Choosing N-representability conditions beyond P, Q and G: 5 electrons in 6 orbitals of the radical cation of lithium acetylide

C₂HLi⁺, the radical cation of lithium acetylide (SMILES [Li]C#C, with its heavy atoms numbered from the left). It lies along z. Bond lengths in Å: Li–C2 2.08; C2–C3 1.19. We keep 5 electrons in 6 atom-centred combinations of ROHF/cc-pVDZ orbitals of the doublet, and freeze the other 10. They are 1 = sp(Li→C2), 2 = sp(C2→Li), 3 = px(C2), 4 = px(C3), 5 = py(C2), 6 = py(C3).

H = Σ h_pq E_pq + ½ Σ (pq|rs)(E_pq E_rs − δ_qr E_ps), where E_pq = a_p†a_q + b_p†b_q, and a and b annihilate up and down electrons. Our bounds are for this finite model, defined by these rounded integrals, with h_pq = h_qp, (pq|rs) = (qp|rs) = (rs|pq) and all others zero. All energies are in millihartree.
h11 = −1242, h22 = −2505, h33 = −2379, h44 = −2017, h55 = −2383, h66 = −2023, h12 = −240, h34 = −164, h56 = −170
(11|11) = 236, (11|22) = 280, (11|33) = 257, (11|44) = 188, (11|55) = 257, (11|66) = 189, (22|22) = 710, (22|33) = 583, (22|44) = 302, (22|55) = 584, (22|66) = 303, (33|33) = 644, (33|44) = 363, (33|55) = 578, (33|66) = 354, (44|44) = 629, (44|55) = 354, (44|66) = 566, (55|55) = 648, (55|66) = 366, (66|66) = 634
(12|12) = 9, (13|13) = 7, (14|14) = 1, (15|15) = 7, (16|16) = 1, (23|23) = 76, (24|24) = 5, (25|25) = 76, (26|26) = 5, (34|34) = 7, (35|35) = 34, (36|36) = 1, (45|45) = 1, (46|46) = 33, (56|56) = 8
(11|12) = 19, (11|34) = −2, (11|56) = −2, (22|12) = 19, (22|34) = −20, (22|56) = −19, (33|12) = 15, (33|34) = −7, (33|56) = −6, (44|12) = 12, (44|34) = −7, (44|56) = −5, (55|12) = 15, (55|34) = −7, (55|56) = −6, (66|12) = 12, (66|34) = −7, (66|56) = −5
(13|14) = 1, (13|23) = 8, (13|24) = −2, (14|23) = 2, (15|16) = 1, (15|25) = 8, (15|26) = −2, (16|25) = 2, (23|24) = −13, (25|26) = −13, (34|56) = 5, (35|46) = 5, (36|45) = 1

How cheaply can we bound the energy E of the lowest doublet to within 1.5? The variational 2-RDM (two-electron reduced density matrix) lower bound, or bootstrap, is a semidefinite program. Its unknowns are the one- and two-body moments (expectation values), and it minimizes ⟨H⟩ under conditions that the true state meets. The moments that it finds, the minimizer, need not be those of any state. They can be taken real, and averaged over spin rotations and the changes of orbitals' signs that leave H unchanged. For an open shell, averaging over rotations makes the program smaller but the bound weaker. We start with the sum rules ⟨N⟩ = 5, ⟨E_pq N⟩ = 5⟨E_pq⟩ and ⟨S²⟩ = ¾, and with ⟨O†O⟩ ≥ 0 for every O that removes two electrons (the P condition), adds two (Q) or moves one (G). At each step we try further conditions, going on to larger ones, up to a limit, if none gains much. We shortlist them by their results, and from that list keep the cheapest that meets the target, or else the cheapest that gains at least nine tenths as much as the best.

For orbital 1, say, α1 = a1†a1, β1 = b1†b1, α1′ = 1 − α1, n1 = E11, m1 = 2 − n1, q1 = n1 − 1, S1 is its spin, and z1, s1 and d1 project on zero, single and double occupation. A configuration lists the number of electrons in each orbital. The upper bound comes from a trial state, here the lowest doublet eigenvector, at −7790.53. Its main configurations, with their weights rounded down, are 021101 25.5%, 021110 16.4%, 020210 10.0%, 111101 9.6%, 111110 9.0%, 022001 7.2%. Numbers are computed in floating point unless they are called proved. Proved bounds are rounded outwards. Unproved energies and gains can be off by 1 in their last digit, as we round them so that they add up. Working uses the printed numbers, an expectation value given without working uses the unrounded moments, and a 0 may be a small number rounded.

Step 1. P, Q and G give −7811.31, which leaves a gap of 20.78. We show a few of the moments, rounded, in units of 10⁻³. We mostly pick ones that differ a lot from the trial state's, or that a test below depends on.
moment | meaning | trial state | minimizer
q3 | excess electrons in px(C2) | −72 | −291
q4 | excess electrons in px(C3) | 75 | −172
s5 | py(C2) singly occupied | 440 | 553
q5q6 | excess electrons in py(C2) times excess electrons in py(C3) | 0 | −180
S5·S6 | spin correlation of py(C2) and py(C3) | 0 | −257
E65 | an electron from py(C2) to py(C3) | 477 | 700
E32² | a pair from sp(C2→Li) to px(C2) | −35 | −112
Against the trial state, the minimizer changes the terms of H that move no electrons by −20.8. Among the others, it saves most on moving an electron from py(C2) to py(C3) (−90.5).

Erdahl's T1 condition is ⟨O†O + OO†⟩ ≥ 0 for any sum O of products of three annihilators. The three-body terms cancel. T2 is like T1, but for products of a creator followed by two annihilators. The negative eigenvalues of the whole T1 matrix, over spin orbitals, add up to −327 in those units, with most weight on products of the orbitals 234 (9%), 256 (9%), 236 (6%) and 245 (6%). Those of T2 add up to −1040, led by 3†34 (3%), 5†56 (3%), 2†25 (2%) and 2†23 (2%).

To find the numbered tests, we scan thousands of simple inequalities at the minimizer, and pick a few that it breaks, favouring short ones with a large estimated gain. For contrast, we sometimes add one that it meets.

(1) An odd number of electrons in sp(Li→C2) and sp(C2→Li) leaves a net spin. With Y = n1 − m2 + 2 q3 + 2 q4 + 1 and T = S1 + S2, Y + 2Tz is odd, so its square is at least 1, and averaging over rotations gives 3Y² + 4T² ≥ 3.
⟨Y²⟩ = ⟨9 + 3 n1 − m2 + 4 q3 + 4 q4 + 2 d1 + 2 z2 − 4 s3 − 4 s4 − 2 n1m2 + 4 n1q3 + 4 n1q4 − 4 m2q3 − 4 m2q4 + 8 q3q4⟩ = 9000 + 3(322) − 381 + 4(−291) + 4(−172) + 2(12) + 2(38) − 4(558) − 4(629) − 2(352) + 4(−82) + 4(−74) − 4(−60) − 4(−77) + 8(−185) = 825
⟨T²⟩ = ⟨¾ s1 + ¾ s2 + 2 S1·S2⟩ = ¾(298) + ¾(305) + 2(−218) = 16.25
⟨3Y² + 4T² − 3⟩ = 3(825) + 4(16.25) − 3000 = −460, which is impossible. The trial state gives 57.

(2) X = −q5 − q6, or 2 less the electrons in py(C2) and py(C3), takes integer values, so X² ≥ X.
⟨X⟩ = ⟨−q5 − q6⟩ = −(−302) − (−176) = 478
⟨X²⟩ = ⟨2 − s5 − s6 + 2 q5q6⟩ = 2000 − 553 − 630 + 2(−180) = 457
⟨½X(X − 1)⟩ = ½(457) − ½(478) = −10.5, which is impossible. The trial state gives 5.9.

T2′ extends T2 by letting each of its two squares add its own single annihilators, on any of the same orbitals, to O. Braces limit O to some orbitals. Three sets in braces give the orbitals for each of O's three factors. Doublet or quartet limits O to that spin. We can ask that a few orbitals have a positive reduced density matrix, with only the electron numbers and spins that the other orbitals can complete. Its higher moments are new unknowns, shared with any other condition on those orbitals.
A condition's cost is its number of Lagrange multipliers: one for an equation or inequality, and r(r + 1)/2 for each spin block with r rows, which makes 2034 for P, Q and G. Its least eigenvalue is that of its matrix at the current minimizer, in the moments' units, with a row for each distinct product of operators. Its gain is the rise in the bound when we add it and solve again. A density matrix has a row for each allowed state. Higher moments are chosen to make the least eigenvalue as large as possible, even where kept conditions share them.
To search for good orbitals for a type of condition, we estimate the gains of many choices, solve with up to three of the most promising, and list the best. Other candidates may just take the orbitals of a numbered test. In all we solve with 21 conditions, and list 9.
condition | cost | least eigenvalue | gain
(1) alone | 1 | – | 0.81
density matrix of {5,6} | 15 | −3.4 | 0.70
quartet T2 on {2,5,6} | 45 | −4.5 | 0.17
T2 on {3,4,5,6}†{3}{4} | 46 | −3.9 | 0.29
quartet T2 on {5,6}†{3,5,6}{4,5,6} | 78 | −8.6 | 1.05
T1 on {3,4,5,6} | 220 | −15 | 2.43
quartet T2 on {3,4,5,6} | 300 | −12 | 3.41
T2′ on {4,5,6} | 606 | −4.6 | 0.56
T2 on {3,4,5}†{5,6}{3,4,5} | 681 | −9.0 | 1.58
We keep quartet T2 on {3,4,5,6}, and the gap falls to 17.37.

Step 2.
moment | meaning | trial state | minimizer
q3 | excess electrons in px(C2) | −72 | −294
q4 | excess electrons in px(C3) | 75 | −180
S3·S4 | spin correlation of px(C2) and px(C3) | −465 | −252
S5·S6 | spin correlation of py(C2) and py(C3) | 0 | −249
E65 | an electron from py(C2) to py(C3) | 477 | 700

The negative eigenvalues of T1 add up to −266, led by 256 (9%), 234 (9%), 566 (7%) and 344 (7%). Those of T2 add up to −527, led by 2†26 (3%), 2†24 (3%), 2†23 (3%) and 2†25 (3%).

(3) X = −q3 − q4, or 2 less the electrons in px(C2) and px(C3), takes integer values, so X² ≥ X.
⟨X⟩ = ⟨−q3 − q4⟩ = −(−294) − (−180) = 474
⟨X²⟩ = ⟨2 − s3 − s4 + 2 q3q4⟩ = 2000 − 558 − 625 + 2(−190) = 437
⟨½X(X − 1)⟩ = ½(437) − ½(474) = −18.5, which is impossible. The trial state gives 5.7. Mixing in 18.5/24.2 ≈ 76% of the trial state would repair it, so alone it can close at most that much of the gap.

(4) An odd number of electrons in sp(Li→C2), sp(C2→Li), px(C2) and px(C3) leaves a net spin. With Y = n1 − m2 + q3 + q4 + 1 and T = S1 + S2 + S3 + S4, Y + 2Tz is odd, so 3Y² + 4T² ≥ 3.
⟨Y²⟩ = ⟨3 + 3 n1 − m2 + 2 q3 + 2 q4 + 2 d1 + 2 z2 − s3 − s4 − 2 n1m2 + 2 n1q3 + 2 n1q4 − 2 m2q3 − 2 m2q4 + 2 q3q4⟩ = 3000 + 3(329) − 376 + 2(−294) + 2(−180) + 2(13) + 2(33) − 558 − 625 − 2(362) + 2(−80) + 2(−81) − 2(−61) − 2(−87) + 2(−190) = 442
⟨T²⟩ = ⟨¾ s1 + ¾ s2 + ¾ s3 + ¾ s4 + 2 S1·S2 + 2 S1·S3 + 2 S1·S4 + 2 S2·S3 + 2 S2·S4 + 2 S3·S4⟩ = ¾(304) + ¾(310) + ¾(558) + ¾(625) + 2(−223) + 2(−19) + 2(5) + 2(26) + 2(−22) + 2(−252) ≈ 378
⟨3Y² + 4T² − 3⟩ = 3(442) + 4(378) − 3000 = −162, which is impossible. The trial state gives 9.5.

(5) An orbital that is empty or doubly occupied acts as a spin ½ (Anderson's pseudospin), which adding a pair flips. W = ¼[(n5 − 1)(n6 − 1) − (E56² + E65²)] is a product of the pseudospins of py(C2) and py(C3). It is ¼ or −¾ if neither is singly occupied, and otherwise 0. So W ≥ −¾(1 − s5).
⟨¾(1 − s5) + W⟩ = ⟨¾ − ¾ s5 + ¼ q5q6 − ½ E65²⟩ = 750 − ¾(554) + ¼(−188) − ½(148) = 213.5, so it holds. The trial state gives 420.

Three-positivity is ⟨O†O⟩ ≥ 0 for every O with terms of degree one and three, with the three-body moments as new unknowns.
We solve with 23 conditions, and list 12. From a long list like this one we also drop some at random, but never the best of all.
condition | cost | least eigenvalue | gain
(3) alone | 1 | – | 0.04
(4) alone | 1 | – | 0.19
(5) alone | 1 | – | 0.00
density matrix of {3,4} | 15 | −3.8 | 0.04
T1 on {3,5}{3,4,6}{4,5,6} | 181 | −16 | 0.84
quartet T1 | 210 | −5.1 | 0.50
T1 on {3,4,5,6} | 220 | −17 | 1.50
density matrices of {1,2,3}, {1,2,5}, {3,4,5} and {3,5,6} | 416 | −1.1 | 3.07
T2 on {3,4,5,6}†{3,4}{4,5} | 484 | −6.6 | 0.73
T1 on {2,3,4,5,6} | 875 | −19 | 2.21
three-positivity on {1,2,3} | 1094 | −4.1 | 0.49
T2′ on {3,4,5,6}†{4,5}{3,5,6} | 1588 | −7.9 | 4.66
We keep T2′ on {3,4,5,6}†{4,5}{3,5,6}, and the gap falls to 12.71.

Step 3.
moment | meaning | trial state | minimizer
n1q3 | electrons in sp(Li→C2) times excess electrons in px(C2) | 0 | −91
S3·S4 | spin correlation of px(C2) and px(C3) | −465 | −239
S5·S6 | spin correlation of py(C2) and py(C3) | 0 | −258
E65 | an electron from py(C2) to py(C3) | 477 | 717
E12q3 | an electron from sp(C2→Li) to sp(Li→C2), times excess electrons in px(C2) | −33 | −222

The negative eigenvalues of T1 add up to −225, led by 256 (14%), 344 (5%), 236 (5%) and 245 (4%). Those of T2 add up to −387, led by 2†26 (7%), 2†25 (4%), 2†23 (4%) and 2†12 (3%).

(6) This tests the amplitude for moving an electron from sp(C2→Li) to sp(Li→C2) with the T1 operators u = a1a2b3, v = a1b2a3, w = a1b1a3 and x = a2b2a3, writing (u,v) for ⟨u†v + vu†⟩.
(u,u) = ⟨α1α2β3 + α1′α2′β3′⟩ = ⟨¼ n1 + ¼ m2 − ¼ n1m2 + ¼ n1q3 − ¼ m2q3 + ⅓ S1·S2 − ⅓ S1·S3 − ⅓ S2·S3⟩ = 2
(v,v) = ⟨α1β2α3 + α1′β2′α3′⟩ = ⟨¼ n1 + ¼ m2 − ¼ n1m2 + ¼ n1q3 − ¼ m2q3 − ⅓ S1·S2 + ⅓ S1·S3 − ⅓ S2·S3⟩ = 143
(w,w) = ⟨α1β1α3 + α1′β1′α3′⟩ = ⟨½ − ½ n1 − ½ q3 + d1 + ½ n1q3⟩ = 454
(x,x) = ⟨α2β2α3 + α2′β2′α3′⟩ = ⟨½ − ½ m2 + ½ q3 + z2 − ½ m2q3⟩ = 222
(u,v) = ⟨−a2†b3†b2a3⟩ = ⟨⅔ S2·S3⟩ = 15
(u,w) = ⟨−a3†b1†b3a2⟩ = ⟨−⅙ E12 − ⅙ E12q3 − ⅓ E32E13⟩ = −8
(u,x) = ⟨a1†b3†b2a3⟩ = ⟨⅙ E12 + ⅙ E12q3 + ⅓ E32E13⟩ = 8
(v,w) = ⟨−b1†b2 + b1†b2α1 + b1†b2α3⟩ = ⟨−⅙ E12 + ½ E12n1 + ⅓ E12q3 + ⅙ E32E13⟩ = −188
(v,x) = ⟨−a1†a2β2′ + a1†a2α3⟩ = ⟨⅙ E12 − ½ E12m2 + ⅙ E12q3 − ⅙ E32E13⟩ = 76
(w,x) = ⟨a1†b1†b2a2⟩ = ⟨½ E12²⟩ = 88
For O = 3u − 2v − w + x, (O,O) = 9(2) + 4(143) + 454 + 222 − 12(15) − 6(−8) + 6(8) + 4(−188) − 4(76) − 2(88) = −50, which is impossible. The trial state gives 54. So alone it can close at most 50/104 ≈ 48% of the gap.

(7) An odd number of electrons in sp(Li→C2), sp(C2→Li), py(C2) and py(C3) leaves a net spin. With Y = n1 − m2 + q5 + q6 + 1 and T = S1 + S2 + S5 + S6, Y + 2Tz is odd, so 3Y² + 4T² ≥ 3.
⟨Y²⟩ = ⟨3 + 3 n1 − m2 + 2 q5 + 2 q6 + 2 d1 + 2 z2 − s5 − s6 − 2 n1m2 + 2 n1q5 + 2 n1q6 − 2 m2q5 − 2 m2q6 + 2 q5q6⟩ = 3000 + 3(335) − 376 + 2(−286) + 2(−168) + 2(12) + 2(33) − 542 − 614 − 2(366) + 2(−64) + 2(−86) − 2(−50) − 2(−82) + 2(−199) = 489
⟨T²⟩ = ⟨¾ s1 + ¾ s2 + ¾ s5 + ¾ s6 + 2 S1·S2 + 2 S1·S5 + 2 S1·S6 + 2 S2·S5 + 2 S2·S6 + 2 S5·S6⟩ = ¾(311) + ¾(311) + ¾(542) + ¾(614) + 2(−228) + 2(−23) + 2(8) + 2(27) + 2(−26) + 2(−258) = 333.5
⟨3Y² + 4T² − 3⟩ = 3(489) + 4(333.5) − 3000 = −199, which is impossible. The trial state gives 28.9.

We solve with 22 conditions, and list 12.
condition | cost | least eigenvalue | gain
(6) alone | 1 | – | 0.13
(7) alone | 1 | – | 0.16
T1 on {1,2,3} | 37 | −3.7 | 0.14
quartet T2 on {1,2,5,6} | 300 | −11 | 0.69
density matrices of {1,2,3}, {1,2,5}, {3,4,5} and {3,5,6} | 416 | −0.86 | 1.61
quartet T2 on {1,2,5,6}†{1,4,5,6}{2,4,5,6} | 820 | −11 | 0.70
density matrix of {1,2,5,6} | 846 | −0.30 | 2.56
T2 on {1,2,5,6}†{1,2}{1,5,6} | 1200 | −9.9 | 0.70
T2 on {1,2,5,6}†{1,2,5}{1,2,5,6} | 2130 | −11 | 1.02
all of T1 | 2695 | −18 | 3.89
T2′ on {3,4,5,6} | 2928 | −5.1 | 2.55
quartet T2 | 4095 | −11 | 1.71
We keep all of T1, and the gap falls to 8.82.

Step 4. The unit is now 10⁻⁴.
moment | meaning | trial state | minimizer
q4 | excess electrons in px(C3) | 751 | −1865
S3·S4 | spin correlation of px(C2) and px(C3) | −4647 | −2413
S5·S6 | spin correlation of py(C2) and py(C3) | 0 | −2436
E65 | an electron from py(C2) to py(C3) | 4765 | 7098
E32² | a pair from sp(C2→Li) to px(C2) | −347 | −958
Against the trial state, the minimizer changes the terms of H that move no electrons by −7.4. Among the others, it saves most on moving an electron from py(C2) to py(C3) (−94.6).

The negative eigenvalues of T2 add up to −1263, led by 2†12 (6%), 2†25 (6%), 2†26 (6%) and 2†23 (5%).

(8) W = 8 S1·S2 + 3 S2·S6 vanishes unless sp(C2→Li) has an unpaired electron. If only orbital 1 has one too, W ≥ −6, and if only 6 has, W ≥ −9/4. If both have, W is 11/4 in the quartet and −25/4 or ¾ in the doublets. So W ≥ −(25/4) s2.
⟨(25/4) s2 + 8 S1·S2 + 3 S2·S6⟩ = (25/4)(3049) + 8(−2288) + 3(−148) ≈ 308, so it holds. The trial state gives 829.

We solve with 7 conditions, and list 5.
condition | cost | least eigenvalue | gain
density matrix of {1,2,5,6} | 846 | −1.1 | 0.89
three-positivity on {1,2,5} | 1094 | −11 | 0.09
density matrices of {2,3,4,6} and {3,4,5,6} | 1692 | −1.9 | 5.15
doublet T2 on {3,4,5,6} | 2080 | −32 | 0.13
quartet T2 | 4095 | −35 | 0.42
We keep the density matrices of {2,3,4,6} and {3,4,5,6}, and the gap falls to 3.67.

Step 5.
moment | meaning | trial state | minimizer
S1·S2 | spin correlation of sp(Li→C2) and sp(C2→Li) | −2217 | −2281
S2·S5 | spin correlation of sp(C2→Li) and py(C2) | 62 | 147
S3·S4 | spin correlation of px(C2) and px(C3) | −4647 | −2169
S5·S6 | spin correlation of py(C2) and py(C3) | 0 | −2525
E65 | an electron from py(C2) to py(C3) | 4765 | 7218

The negative eigenvalues of T2 add up to −812, led by 2†12 (12%), 2†25 (9%), 2†26 (7%) and 6†12 (6%).

(9) This tests the spins and occupations of sp(Li→C2), sp(C2→Li) and py(C2) with the T2′ operators u = a2E25, v = E15a1, w = m2a5 and x = n1a5.
(u,u) = ⟨m2 − z2 − 2 S2·S5⟩ = 2988
(v,v) = ⟨n1 − d1 − 2 S1·S5⟩ = 3491
(w,w) = ⟨m2 + 2 z2⟩ = 4024
(x,x) = ⟨n1 + 2 d1⟩ = 3679
(u,v) = ⟨−¼ n1m2 + S1·S2⟩ = −3200
(u,w) = ⟨½ m2 + z2⟩ = 2012
(u,x) = ⟨½ n1m2⟩ = 1839
(v,w) = ⟨−½ n1m2⟩ = −1839
(v,x) = ⟨−½ n1 − d1⟩ = −1840
(w,x) = ⟨n1m2⟩ = 3678
For O = 16u + 14v − 8w + 7x, (O,O) = 256(2988) + 196(3491) + 64(4024) + 49(3679) + 448(−3200) − 256(2012) + 224(1839) − 224(−1839) + 196(−1840) − 112(3678) = −10405, which is impossible. The trial state gives 6599.

We solve with 9 conditions, and list 6.
condition | cost | least eigenvalue | gain
(9) with any coefficients | 10 | −19 | 0.12
(9) for every choice of orbitals | 120 | – | 0.15
density matrix of {1,2,5,6} | 846 | −1.1 | 1.05
quartet T2 on {1,2,4,5,6} | 1275 | −27 | 0.23
quartet T2 | 4095 | −28 | 0.31
all of T2 | 27531 | −45 | 1.04
We keep the density matrix of {1,2,5,6}, and the gap falls to 2.62.

Step 6.
moment | meaning | trial state | minimizer
q4 | excess electrons in px(C3) | 751 | −2104
S3·S4 | spin correlation of px(C2) and px(C3) | −4647 | −2116
S5·S6 | spin correlation of py(C2) and py(C3) | 0 | −2578
E65 | an electron from py(C2) to py(C3) | 4765 | 7274
E32² | a pair from sp(C2→Li) to px(C2) | −347 | −666

The negative eigenvalues of T2 add up to −151, led by 2†23 (23%), 2†12 (9%), 2†24 (7%) and 3†12 (6%).

condition | cost | least eigenvalue | gain
T2 on {1,2,3,4}†{2,3}{1,2,4} | 1200 | −20 | 0.12
doublet T2 | 23436 | −23 | 0.40
We keep doublet T2, and the gap falls to 2.22.

We stop here, as the conditions have grown too costly.

These six additions cost 30557, and fall short of the target. Leaving out each addition in turn would lose 0.00, 0.00, 0.10, 4.50, 0.41 and 0.40. For comparison, P, Q and G would leave 11.81 with all of T1 at a cost of 2695, or 2.54 with all of T2′ at a cost of 30201.

For the member of the multiplet with Sz = S, which S₊ annihilates, instead of the average over rotations, P, Q and G alone would cost 5772 and leave an energy gap of 10.12.

For the conditions that we kept, the Lagrange multipliers write H as a constant plus terms with nonnegative expectation values (a sum-of-squares certificate, too long to print). Rounding them and the trial state, checking in exact arithmetic and rounding the result outwards proves −7792.76 ≤ E ≤ −7790.53.
Evaluating the certificate in the trial state shows where the remaining gap is, rounded so as to add up: 0.12 in P, 0.43 in G, 0.04 in all of T1, 0.61 in the density matrices of {2,3,4,6} and {3,4,5,6}, 0.18 in the density matrix of {1,2,5,6} and 0.84 in doublet T2. The other conditions have under 0.01 each.